Order of two Bloch levels at Γ in an orthorhombic lattice with space group P222₁

A particle in the infinite continuum has H = −∇² + V, with

V = −0.2 C₁ + 0.2 C₂ − 0.2 C₃ + 0.2 C₄
C₁ = cos x
C₂ = cos y
C₃ = sin x cos z
C₄ = sin y sin z

The coordinates are the phases bᵢ·r of the cell's reciprocal basis, so ∇² = ∂x² + 1.5∂y² + 2∂z², with energies in units of ħ²b₁²/2m. Reciprocal vectors G = (h, j, l) have integer entries, and |G|² = h² + 1.5j² + 2l².

At Bloch vector k = (0, 0, 0), sector A is odd under (x, y, z) → (−x, −y, z + π) and (−x, y, −z + π). Sector B is even under (−x, −y, z + π) and (−x, y, −z + π). Bound their lowest levels, E_A and E_B, and Δ = E_B − E_A.

Bounds and percentage ranges are rounded outwards (lower limits down, upper ones up). Percentages and bounds on Δ come from the printed numbers.

Term by term V ≥ −(0.2×1 + 0.2×1 + 0.2×1 + 0.2×1) = −0.8, and subdividing the cell proves V ≥ v = −0.49.

Sector A has symmetrized waves of kinetic energy 1, 2, 2.5, …, of which eleven are needed.

function | kinetic energy t | mean square
f₁ = sin x | 1 | 1/2
f₂ = cos z | 2 | 1/2
f₃ = sin x cos y | 2.5 | 1/4
f₄ = cos y cos z | 3.5 | 1/4
f₅ = sin 2x | 4 | 1/2
f₆ = sin x sin y sin z | 4.5 | 1/8
f₇ = sin 2x cos y | 5.5 | 1/4
f₈ = cos 2x cos z | 6 | 1/4
f₉ = sin x cos 2y | 7 | 1/4
f₁₀ = cos 2x cos y cos z | 7.5 | 1/8
f₁₁ = sin x sin 2y sin z | 9 | 1/8

C₁f₁ = (1/2) f₅
C₂f₁ = f₃
C₃f₁ = (1/2) f₂ − (1/2) f₈
C₄f₁ = f₆
Vf₁ = −0.1 f₂ + 0.2 f₃ − 0.1 f₅ + 0.2 f₆ + 0.1 f₈
C₁f₃ = (1/2) f₇
C₂f₃ = (1/2) f₁ + (1/2) f₉
C₃f₃ = (1/2) f₄ − (1/2) f₁₀
C₄f₃ = (1/2) f₁₁
Vf₃ = 0.1 f₁ − 0.1 f₄ − 0.1 f₇ + 0.1 f₉ + 0.1 f₁₀ + 0.1 f₁₁

So f₁ has energy θ = 1, and squared couplings (after normalization) w₂ = 0.1² = 0.01, w₃ = 0.2²/2 = 0.02, w₅ = 0.1² = 0.01, w₆ = 0.2²/4 = 0.01 and w₈ = 0.1²/2 = 0.005. Orthogonal to f₁ and f₃, H ≥ t + v ≥ 2 − 0.49 = 1.51. So E = 0.9604 is a lower bound if the Schur complement of H − E on f₁ and f₃ is nonnegative. Each other function lowers that by at most the product of its couplings over t + v − E, which leaves 1/2 × [[a, b], [b, c]], with
a = 0.0396 − 0.01/0.5496 − 0.01/2.5496 − 0.01/3.0496 − 0.005/4.5496 ≥ 0.0131
c = 0.7698 − 0.005/2.0496 − 0.005/4.0496 − 0.005/5.5496 − 0.0025/6.0496 − 0.0025/7.5496 ≥ 0.76448
b = 0.1
As a > 0 and ac ≥ b², E_A ≥ 0.9604. From above, f₁ + u f₃ has energy (1 + 0.2 u + 1.25 u²)/(1 + 0.5 u²), and u = −0.13 gives E_A ≤ 0.9868.

Sector B starts at t = 0, 1, 1.5, …, of which nine are needed.

function | t | mean square
g₁ = 1 | 0 | 1
g₂ = cos x | 1 | 1/2
g₃ = cos y | 1.5 | 1/2
g₄ = cos x cos y | 2.5 | 1/4
g₅ = sin x cos z | 3 | 1/4
g₆ = sin y sin z | 3.5 | 1/4
g₇ = cos 2x | 4 | 1/2
g₈ = cos x sin y sin z | 4.5 | 1/8
g₉ = sin 2x cos z | 6 | 1/4

C₁g₁ = g₂
C₂g₁ = g₃
C₃g₁ = g₅
C₄g₁ = g₆
Vg₁ = −0.2 g₂ + 0.2 g₃ − 0.2 g₅ + 0.2 g₆
C₁g₂ = (1/2) g₁ + (1/2) g₇
C₂g₂ = g₄
C₃g₂ = (1/2) g₉
C₄g₂ = g₈
Vg₂ = −0.1 g₁ + 0.2 g₄ − 0.1 g₇ + 0.2 g₈ − 0.1 g₉

Here θ = 0, and w₂ = 0.2²/2 = 0.02, w₃ = 0.2²/2 = 0.02, w₅ = 0.2²/4 = 0.01 and w₆ = 0.2²/4 = 0.01. Keeping g₁ and g₂, with E = −0.0456 below 1.5 − 0.49:
a = 0.0456 − 0.02/1.0556 − 0.01/2.5556 − 0.01/3.0556 ≥ 0.01946
c = 0.5228 − 0.01/2.0556 − 0.005/3.5556 − 0.005/4.0556 − 0.0025/5.5556 ≥ 0.51484
b = −0.1
As a > 0 and ac ≥ b², E_B ≥ −0.0456. From above, g₁ + u g₂ has energy (−0.2 u + 0.5 u²)/(1 + 0.5 u²), and u = 0.2 gives E_B ≤ −0.0196.

So far −1.0324 ≤ Δ ≤ −0.98, which already puts B lower. Now let P project on a sector's n functions of least kinetic energy, listed above or not. Ritz's upper bound ignores the rest. Schur's lower bound keeps the couplings to them, but lowers V to −0.49 among them. Aronszajn's lowers W = V + 0.49 ≥ 0 to WP(PWP)⁻¹PW, and also bounds the second level, which Temple's inequality needs.

sector | n | Ritz (upper) | Schur | Aronszajn | Temple | (upper − best lower)/splitting | time
A | 1 | 1.000 | 0.954 | 0.958 | 0.898 | 4.2% | 5 ms
A | 3 | 0.9771 | 0.9684 | 0.9686 | 0.9510 | 0.84% | 4 ms
A | 8 | 0.9708 | 0.9695 | 0.9695 | 0.9654 | 0.13% | 4 ms
A | 18 | 0.969692 | 0.969678 | 0.969678 | 0.969587 | 0.0014% | 6 ms
B | 1 | 0.000 | −0.061 | −0.055 | −0.105 | 5.5% | 3 ms
B | 3 | −0.0324 | −0.0401 | −0.0399 | −0.0531 | 0.74% | 5 ms
B | 7 | −0.03881 | −0.03900 | −0.03899 | −0.03962 | 0.018% | 5 ms
B | 17 | −0.0389716 | −0.0389742 | −0.0389742 | −0.0389966 | 0.00026% | 5 ms

Hence −1.0086662 ≤ Δ ≤ −1.0086496, and B is lower. Among all the levels at this k (uncertified), E_A is band 2 and E_B is band 1.

First-order perturbation theory gives Δ = −1. Second order gives 1 − 0.01/1 − 0.02/1.5 − 0.01/3 − 0.01/3.5 − 0.005/5 ≈ 0.9694762 for A, which is provably too low, by 0.020% to 0.022% of |Δ|. For B it gives 0 − 0.02/1 − 0.02/1.5 − 0.01/3 − 0.01/3.5 ≈ −0.0395238, which is provably too low, by 0.054% to 0.055% of |Δ|.

Against E_B ≈ −0.0389741 (from a more precise calculation), at n = 7 the Ritz value, −0.0388138, is 0.0001603 too high and the Schur bound, −0.0389913, is 0.0000172 too low. The omitted part of the state has mean kinetic energy 5.0 and mean potential −0.01 (uncertified), where the bound assumes −0.49. Giving every omitted function the least of their kinetic energies, 4.5, makes the Schur bound −0.0390199, which multiplies its error by 2.7. Using the floor −0.8 instead makes the Schur bound −0.0390046, which multiplies its error by 1.8.